Laser alignment of FOBr at 100 GW/cm²

Treat FOBr as a rigid rotor with polarizabilities 6.67, 4.25 and 3.82 Å³ along its principal axes of inertia a, b and c (B3LYP/def2-TZVPPD), in a linearly polarized, nonresonant laser. With no angular momentum about the polarization, a state is a function of the polarization's direction n = (x, y, z) in that frame. In GHz, with L = −i n×∇ on the unit sphere, rounded rotational constants, a coupling of 0.3163 per Å³·GW/cm² and an isotropic shift dropped,

H = 47.6 L_x² + 4.05 L_y² + 3.73 L_z² − 90.1x² − 13.6y².

Ignoring nuclear spin, bound the ground level E, the distance δ to the lowest level that is odd under n → −n, and the alignment ⟨x²⟩. All claims are about this model, not about experiment.

Bounds, including derived ones, are rounded outwards (lower ones down, upper ones up). Percentages come from the printed numbers.

Write X = x², Y = y² and Z = z², so that X + Y + Z = 1. Since ‖(iL_x − w·yz)ψ‖² ≥ 0, L_x² ≥ w(Z − Y) − w²YZ for any real w, and cyclically for the other axes. The choices w = (−0.066, 4.1, −4.034) give

47.6 L_x² ≥ −3.1416(Z − Y) − 0.2073456YZ,
4.05 L_y² ≥ 16.605(X − Z) − 68.0805ZX,
3.73 L_z² ≥ −15.04682(Y − X) − 60.69887188XY,

so H ≥ U ≈ −58.448X − 25.505Y − 19.747Z − 0.207YZ − 68.081ZX − 60.699XY. A quadratic on a triangle is lowest at a corner, or at a stationary point of an edge or of the inside. The corners give −58.448, −25.505 and −19.747, and the stationary points −61.618 at (0.784, 0, 0.216) and −61.621 at (0.771, 0.229, 0). Hence E ≥ −61.63, where the potential alone gives −90.1.

The table shows what each square is worth, with the other w's optimized again. If the w's add to zero, U is the local energy of the exponential of a quadratic form, as in Barta's method. Slack is the distance to the best upper bound below, −58.369287475, relative to the zero-point energy 31.7.

choice | bound | slack
all three free | −61.63 | 10%
sum zero: (−0.066, 4.1, −4.034) | −61.63 | 10%
without 47.6 L_x² | −61.64 | 10%
without 4.05 L_y² | −69.5 | 35%
without 3.73 L_z² | −68.9 | 33%

Here the third free parameter gains almost nothing over Barta's form.

From above, |x|³ has ⟨x²⟩ = 7/9 and energy 7.78·9/5 − 90.1·7/9 − 13.6/9, so E ≤ −57.58, too high by 2.5% of the zero-point energy. To converge, keep the spherical harmonics of one parity up to degree J (Ritz's upper bound), and among the rest replace the potential by −90.1. That lowers H and leaves only degree J + 2 coupled, while higher degrees lie above 3.73(J + 4)(J + 5) − 90.1.

J (even, odd) | E | odd level | δ | time
0, 1 | [−81, −34] | [−69, −48] | [−35, 33] | 10 ms
2, 3 | [−60.4, −55.9] | [−58.43, −57.65] | [−2.6, 2.8] | 10 ms
4, 5 | [−58.393, −58.295] | [−58.175, −58.164] | [0.12, 0.23] | 20 ms
6, 7 | [−58.36940, −58.36862] | [−58.172680, −58.172628] | [0.19594, 0.19678] | 20 ms
8, 9 | [−58.3692878, −58.3692851] | [−58.17267348, −58.17267335] | [0.196611, 0.196615] | 30 ms
10, 11 | [−58.369287483, −58.369287475] | [−58.172673467, −58.172673461] | [0.196614, 0.196615] | 40 ms

This passes the three squares at J = 2. Without the laser δ would be 7.78, so it is now 0.025 of that. E is concave in the coefficient 90.1 of −x², with slope −⟨x²⟩. It is at least −57.6703 at 89.2 and −59.0696 at 91, and at most −58.3692 midway. So (−57.6703 + 58.3692)/0.9 ≤ ⟨x²⟩ ≤ (−58.3692 + 59.0696)/0.9, and the a axis of FOBr has 0.7765 ≤ ⟨x²⟩ ≤ 0.7783. The last Ritz state has means (0.777, 0.112, 0.111) for (X, Y, Z), uncertified.

Gaps and ratios use the printed bounds unless stated. Intermediate decimals and uncertified values are each rounded from full precision.